The mixture A₄B in a two-dimensional trap, with Gaussian forces

Four bosons A of mass 6 and one particle B of mass 1 move in ℝ², each with p²/2m + ½mx² (ħ = ω = 1). A pair at distance r has V = 4 exp(−r²) for AA and V = 8 exp(−r²) for AB. E is the ground-state energy.

Bounds, including those on the pairs' levels, are rounded outwards (lower ones down, upper ones up). The gap and its percentage come from the printed numbers.

The total mass is 24 + 1 = 25. Post's identity makes H − 1 a sum of pair terms ½wp² + ½kr² + V, with k = mm′/25 and w = (m + m′)²/(25mm′). Bazley's projection certifies their levels.
pair | number | k | w | √(wk) | first order | level ≥
AA | 6 | 36/25 | 4/25 | 0.4800 | 0.4800 + 3.0000 | 2.3661
AB | 4 | 6/25 | 49/150 | 0.2800 | 0.2800 + 3.6923 | 0.9986
So E ≥ 1 + 6 × 2.3661 + 4 × 0.9986 = 19.1910.

The internal kinetic energy of A₄ can be reshared, since any normalized mix of pᵢ − P/N, pⱼ − P′/N′ and two species' relative momentum is conjugate to r, with P and P′ their total momenta. A share s from N bosons of total mass M gives like pairs w = 4s/M, and n unlike pairs √w = Σ√(s(N − 1)²/Mn) + √((M + M′)²/25MM′n). A gives 0.9 (was 24/25) to AA and 0.1 (was 1/25) to AB (0.23 s to optimize).
pair | w, rounded down | √(wk) | first order | level ≥
AA | 0.9 × 1/6 ≥ 0.15000 | 0.4648 | 0.4648 + 3.0240 | 2.3542
AB | [√(0.1 × 3/32) + √(25/96)]² ≥ 0.36861 | 0.2974 | 0.2974 + 3.5725 | 1.0203
Now E ≥ 1 + 6 × 2.3542 + 4 × 1.0203 = 19.2064.

From above take exp(−½Σar²), with a = 0.34 for AA and 0.037 for AB. A pair has ⟨r²⟩ = R and ⟨exp(−r²)⟩ = (1 + R)^(−1), where R is its resistance in a network of conductances a. Modes within A have stiffness 4 × 0.34 + 1 × 0.037 = 1.397. Energies are rounded up.
pair | R | (1/2)a(1/m + 1/m′) | (1/2)kR | ⟨V⟩ | all such pairs
AA | 2/1.397 ≈ 1.43164 | 0.0567 | 1.0308 | 1.6450 | 16.3950
AB | (3/4)/1.397 + 1/0.1480 ≈ 7.294 | 0.0216 | 0.8753 | 0.9646 | 7.4460
With the centre of mass, E ≤ 24.8410.

So 19.2064 ≤ E ≤ 24.8410. The gap 5.6346 is 41% of the trial state's Σ|⟨V⟩| = 13.7, and resharing gained little. Gaussians of the unrounded widths overshoot the reshared levels by totals of 2.2439 for AA and 3.3795 for AB, leaving 0.0112 for the trial state's extra kinetic energy and rounding.

Changing only AB gives:
V for AB | A's share to AB | Post | reshared | upper
−8 exp(−r²) | 0.72 | −8.244 | −6.665 | −0.264
4 exp(−r²) | 0.076 | 18.710 | 18.717 | 22.588
16 exp(−r²) | 0.11 | 19.651 | 19.675 | 28.062